17 spin-polarized electrons in a two-dimensional parabolic dot

N = 17 spin-polarized electrons have H = Σ½(pᵢ² + rᵢ²) + ΣV(rᵢⱼ) on ℝ², in oscillator units, with V = 4/r for each of 136 pair distances r. The ratio of the oscillator length to the effective Bohr radius is thus 4. E is the ground-state energy.

Bounds are rounded outwards (lower ones down, upper ones up). Gaps come from the printed numbers.

Filling shells gives 1 × 1 + 2 × 2 + 3 × 3 + 4 × 4 + 5 × 5 + 2 × 6 = 67 for V = 0, of which 66 is internal. Keeping fractions x of the internal kinetic energy and y of the trap leaves 66√(xy).

Tangent: convexity in r² gives 1/r ≥ 3/(2 × 4.35) − r²/(2 × 4.35³). Over 136 pairs that uses 17 × 4/4.35³ = 0.82612 of the trap, so E ≥ 1 + 66√0.17388 + 816/4.35, at least 216.10.

Pairs: give them 0.2 of the kinetic energy and 0.85 of the trap, as 0.4p²/17 + 0.85r²/34 + 4/r each. Its levels are certified to be at least 1.4356 in odd states. So E ≥ 1 + 66√(0.8 × 0.15) + 136 × 1.4356 ≥ 219.10. Giving them everything, as Hall and Post do, yields 215.70.

Onsager: centre a countercharge 17 on the centre of mass, ρ = 0, with surface density ∝ √(5.8² − ρ²). In the plane its potential is at least 12.75π(1 − ρ²/67.28)/5.8, and its self-energy is 86.7π/5.8. Spreading each electron on a sphere of radius 5.8/√51 costs at most √51/5.8. As field energy is positive, ΣV + 0.821176 × ½Σρᵢ² ≥ 4 × (70.4421 − 20.9318) up to rounding, so E ≥ 1 + 66√0.178824 + 198.0412, at least 226.95.

From above, average the C(6, 2) determinants of least quanta at internal frequency Ω. By relative quanta q, with 1/r in units of √(πΩ/2):
q | pairs | ⟨1/r⟩ | product
1 | 6215/128 | 1/2 | 24.277
3 | 1459/32 | 3/8 | 17.098
5 | 1821/64 | 5/16 | 8.892
7 | 371/32 | 35/128 | 3.170
9 | 231/128 | 63/256 | 0.444
The sum is 53.881, so the energy is 1 + 33(Ω + 1/Ω) + 270.119√Ω, and Ω = 0.36 gives E ≤ 266.62.

Relative to the shift 266.62 − 67, the gaps are 25% for the tangent, 24% for pairs and 20% for Onsager, so 226.95 ≤ E ≤ 266.62.

For other N:
N | free | tangent point | tangent bound | radius | Onsager | Ω | upper
8 | 22 | 3.5 | 59.57 | 4.7 | 55.63 | 0.43 | 70.66
16 | 61 | 4.3 | 194.93 | 5.7 | 203.04 | 0.36 | 239.70
18 | 73 | 4.45 | 238.08 | 5.9 | 251.89 | 0.35 | 294.53
34 | 188 | 5.45 | 693.38 | 7.15 | 788.84 | 0.31 | 882.16